Order of two Bloch levels at M in a tetragonal lattice with space group P422

A particle in the infinite continuum has H = −∇² + V, with

V = −0.1 C₁ − 0.2 C₂ − 0.1 C₃
C₁ = cos x + cos y
C₂ = cos z
C₃ = sin 2x sin y sin z − sin x sin 2y sin z

The coordinates are the phases bᵢ·r of the cell's reciprocal basis, so ∇² = ∂x² + ∂y² + 1.5∂z², with energies in units of ħ²b₁²/2m. Reciprocal vectors G = (h, j, l) have integer entries, and |G|² = h² + j² + 1.5l².

At Bloch vector k = (1/2, 1/2, 0), sector A is even under (x, y, z) → (−y, −x, −z), and odd under (−x, y, −z). Sector B is odd under (−x, y, −z) and (−x, −y, z). Bound their lowest levels, E_A and E_B, and Δ = E_B − E_A.

Bounds and percentage ranges are rounded outwards (lower limits down, upper ones up). Percentages, and bounds on Δ for this V, come from the printed numbers.

Term by term V ≥ −(0.1×2 + 0.2×1 + 0.1×2) = −0.6, and subdividing the cell proves V ≥ v = −0.401.

Sector A has symmetrized waves of kinetic energy 0.5, 2, 2.5, …, of which eleven are needed.

function | kinetic energy t | mean square
f₁ = sin(x/2) sin(y/2) | 0.5 | 1/4
f₂ = sin(x/2) sin(y/2) cos z | 2 | 1/8
f₃ = sin(3x/2) sin(y/2) + sin(x/2) sin(3y/2) | 2.5 | 1/2
f₄ = sin(3x/2) sin(y/2) cos z + sin(x/2) sin(3y/2) cos z | 4 | 1/4
f₅ = cos(3x/2) cos(y/2) sin z − cos(x/2) cos(3y/2) sin z | 4 | 1/4
f₆ = sin(x/2) sin(y/2) cos 2z | 6.5 | 1/8
f₇ = cos(5x/2) cos(y/2) sin z − cos(x/2) cos(5y/2) sin z | 8 | 1/4
f₈ = cos(3x/2) cos(y/2) sin 2z − cos(x/2) cos(3y/2) sin 2z | 8.5 | 1/4
f₉ = cos(5x/2) cos(3y/2) sin z − cos(3x/2) cos(5y/2) sin z | 10 | 1/4
f₁₀ = cos(5x/2) cos(y/2) sin 2z − cos(x/2) cos(5y/2) sin 2z | 12.5 | 1/4
f₁₁ = cos(5x/2) cos(3y/2) sin 2z − cos(3x/2) cos(5y/2) sin 2z | 14.5 | 1/4

C₁f₁ = −f₁ + (1/2) f₃
C₂f₁ = f₂
C₃f₁ = (1/4) f₅ − (1/4) f₇ + (1/4) f₉
Vf₁ = 0.1 f₁ − 0.2 f₂ − 0.05 f₃ − 0.025 f₅ + 0.025 f₇ − 0.025 f₉
C₁f₂ = −f₂ + (1/2) f₄
C₂f₂ = (1/2) f₁ + (1/2) f₆
C₃f₂ = (1/8) f₈ − (1/8) f₁₀ + (1/8) f₁₁
Vf₂ = −0.1 f₁ + 0.1 f₂ − 0.05 f₄ − 0.1 f₆ − 0.0125 f₈ + 0.0125 f₁₀ − 0.0125 f₁₁

So f₁ has energy θ = 0.5 + 0.1 = 0.6, and squared couplings (after normalization) w₂ = 0.2²/2 = 0.02, w₃ = 0.05²×2 = 0.005, w₅ = 0.025² = 0.000625, w₇ = 0.025² = 0.000625 and w₉ = 0.025² = 0.000625. Orthogonal to f₁ and f₂, H ≥ t + v ≥ 2.5 − 0.401 = 2.099. So E = 0.5831 is a lower bound if the Schur complement of H − E on f₁ and f₂ is nonnegative. Each other function lowers that by at most the product of its couplings over t + v − E, which leaves 1/4 × [[a, b], [b, c]], with
a = 0.0169 − 0.005/1.5159 − 0.000625/3.0159 − 0.000625/7.0159 − 0.000625/9.0159 ≥ 0.01323
c = 0.75845 − 0.0025/3.0159 − 0.005/5.5159 − (1/6400)/7.5159 − (1/6400)/11.5159 − (1/6400)/13.5159 ≥ 0.75666
b = −0.1
As a > 0 and ac ≥ b², E_A ≥ 0.5831. From above, f₁ + u f₂ has energy (0.6 − 0.2 u + 1.05 u²)/(1 + 0.5 u²), and u = 0.13 gives E_A ≤ 0.5868.

Sector B starts at t = 0.5, 2, 2, …, of which 21 are needed.

function | t | mean square
g₁ = sin(x/2) cos(y/2) | 0.5 | 1/4
g₂ = sin(x/2) cos(y/2) cos z | 2 | 1/8
g₃ = sin(3x/2) cos(y/2) | 2.5 | 1/4
g₄ = sin(x/2) cos(3y/2) | 2.5 | 1/4
g₅ = cos(3x/2) sin(y/2) sin z | 4 | 1/8
g₆ = sin(3x/2) cos(y/2) cos z | 4 | 1/8
g₇ = cos(x/2) sin(3y/2) sin z | 4 | 1/8
g₈ = sin(x/2) cos(3y/2) cos z | 4 | 1/8
g₉ = cos(3x/2) sin(3y/2) sin z | 6 | 1/8
g₁₀ = sin(x/2) cos(y/2) cos 2z | 6.5 | 1/8
g₁₁ = cos(5x/2) sin(y/2) sin z | 8 | 1/8
g₁₂ = cos(x/2) sin(5y/2) sin z | 8 | 1/8
g₁₃ = cos(3x/2) sin(y/2) sin 2z | 8.5 | 1/8
g₁₄ = cos(x/2) sin(3y/2) sin 2z | 8.5 | 1/8
g₁₅ = cos(5x/2) sin(3y/2) sin z | 10 | 1/8
g₁₆ = cos(3x/2) sin(5y/2) sin z | 10 | 1/8
g₁₇ = cos(3x/2) sin(3y/2) sin 2z | 10.5 | 1/8
g₁₈ = cos(5x/2) sin(y/2) sin 2z | 12.5 | 1/8
g₁₉ = cos(x/2) sin(5y/2) sin 2z | 12.5 | 1/8
g₂₀ = cos(5x/2) sin(3y/2) sin 2z | 14.5 | 1/8
g₂₁ = cos(3x/2) sin(5y/2) sin 2z | 14.5 | 1/8

C₁g₁ = (1/2) g₃ + (1/2) g₄
C₂g₁ = g₂
C₃g₁ = (1/4) g₅ − (1/4) g₇ + (1/2) g₉ − (1/4) g₁₁ − (1/4) g₁₂ − (1/4) g₁₅ + (1/4) g₁₆
Vg₁ = −0.2 g₂ − 0.05 g₃ − 0.05 g₄ − 0.025 g₅ + 0.025 g₇ − 0.05 g₉ + 0.025 g₁₁ + 0.025 g₁₂ + 0.025 g₁₅ − 0.025 g₁₆
C₁g₂ = (1/2) g₆ + (1/2) g₈
C₂g₂ = (1/2) g₁ + (1/2) g₁₀
C₃g₂ = (1/8) g₁₃ − (1/8) g₁₄ + (1/4) g₁₇ − (1/8) g₁₈ − (1/8) g₁₉ − (1/8) g₂₀ + (1/8) g₂₁
Vg₂ = −0.1 g₁ − 0.05 g₆ − 0.05 g₈ − 0.1 g₁₀ − 0.0125 g₁₃ + 0.0125 g₁₄ − 0.025 g₁₇ + 0.0125 g₁₈ + 0.0125 g₁₉ + 0.0125 g₂₀ − 0.0125 g₂₁

Here θ = 0.5, and w₂ = 0.2²/2 = 0.02, w₃ = 0.05² = 0.0025, w₄ = 0.05² = 0.0025, w₅ = 0.025²/2 = 0.0003125, w₇ = 0.025²/2 = 0.0003125, w₉ = 0.05²/2 = 0.00125, w₁₁ = 0.025²/2 = 0.0003125, w₁₂ = 0.025²/2 = 0.0003125, w₁₅ = 0.025²/2 = 0.0003125 and w₁₆ = 0.025²/2 = 0.0003125. Keeping g₁ and g₂, with E = 0.483 below 2 − 0.401:
a = 0.017 − 0.005/1.616 − 0.000625/3.116 − 0.00125/5.116 − 0.000625/7.116 − 0.000625/9.116 ≥ 0.0133
c = 0.7585 − 0.0025/3.116 − 0.005/5.616 − (1/6400)/7.616 − 0.0003125/9.616 − (1/6400)/11.616 − (1/6400)/13.616 ≥ 0.75672
b = −0.1
As a > 0 and ac ≥ b², E_B ≥ 0.483. From above, g₁ + u g₂ has energy (0.5 − 0.2 u + u²)/(1 + 0.5 u²), and u = 0.13 gives E_B ≤ 0.4868.

So far −0.1038 ≤ Δ ≤ −0.0963, which already puts B lower. Now let P project on a sector's n functions of least kinetic energy, listed above or not. Ritz's upper bound ignores the rest. Schur's lower bound keeps the couplings to them, but lowers V to −0.401 among them. Aronszajn's lowers W = V + 0.401 ≥ 0 to WP(PWP)⁻¹PW, and also bounds the second level, which Temple's inequality needs.

sector | n | Ritz (upper) | Schur | Aronszajn | Temple | (upper − best lower)/splitting | time
A | 1 | 0.600 | 0.576 | 0.577 | 0.574 | 23% | 4 ms
A | 3 | 0.58427 | 0.58380 | 0.58380 | 0.58280 | 0.47% | 4 ms
A | 7 | 0.58402 | 0.58383 | 0.58383 | 0.58311 | 0.19% | 4 ms
A | 16 | 0.58384864 | 0.58384789 | 0.58384789 | 0.58384246 | 0.00075% | 5 ms
B | 1 | 0.500 | 0.478 | 0.479 | 0.474 | 21% | 4 ms
B | 3 | 0.4868 | 0.4830 | 0.4831 | 0.4813 | 3.7% | 4 ms
B | 9 | 0.48411 | 0.48369 | 0.48369 | 0.48239 | 0.42% | 5 ms
B | 20 | 0.483787 | 0.483716 | 0.483716 | 0.483362 | 0.071% | 6 ms
B | 47 | 0.48371975 | 0.48371943 | 0.48371943 | 0.48371683 | 0.00032% | 13 ms

Hence −0.10012921 ≤ Δ ≤ −0.10012814, and B is lower. Among all the levels at this k (uncertified), E_A is band 4 and E_B is shared by bands 2 and 3.

First-order perturbation theory gives Δ = −0.1. Second order gives 0.6 − 0.02/1.5 − 0.005/2 − 0.000625/3.5 − 0.000625/7.5 − 0.000625/9.5 ≈ 0.58383897 for A, which is provably too low, by 0.0089% to 0.0097% of |Δ|. For B it gives 0.5 − 0.02/1.5 − 0.005/2 − 0.000625/3.5 − 0.00125/5.5 − 0.000625/7.5 − 0.000625/9.5 ≈ 0.48361170, which is provably too low, by about 0.11% of |Δ|.

By Hellmann–Feynman, ⟨C⟩ is a level's slope in that term's amplitude. Every term has mean 0 in g₁. The means in the converged states are uncertified, and the last column is proved.

term | mean in f₁ | in state A | in state B | Δ without the term
C₁ | −1 | −0.95 | 0.05 | [−0.000226, −0.000225]
C₂ | 0 | 0.13 | 0.13 | [−0.101, −0.100]
C₃ | 0 | 0.01 | 0.01 | [−0.1000, −0.0999]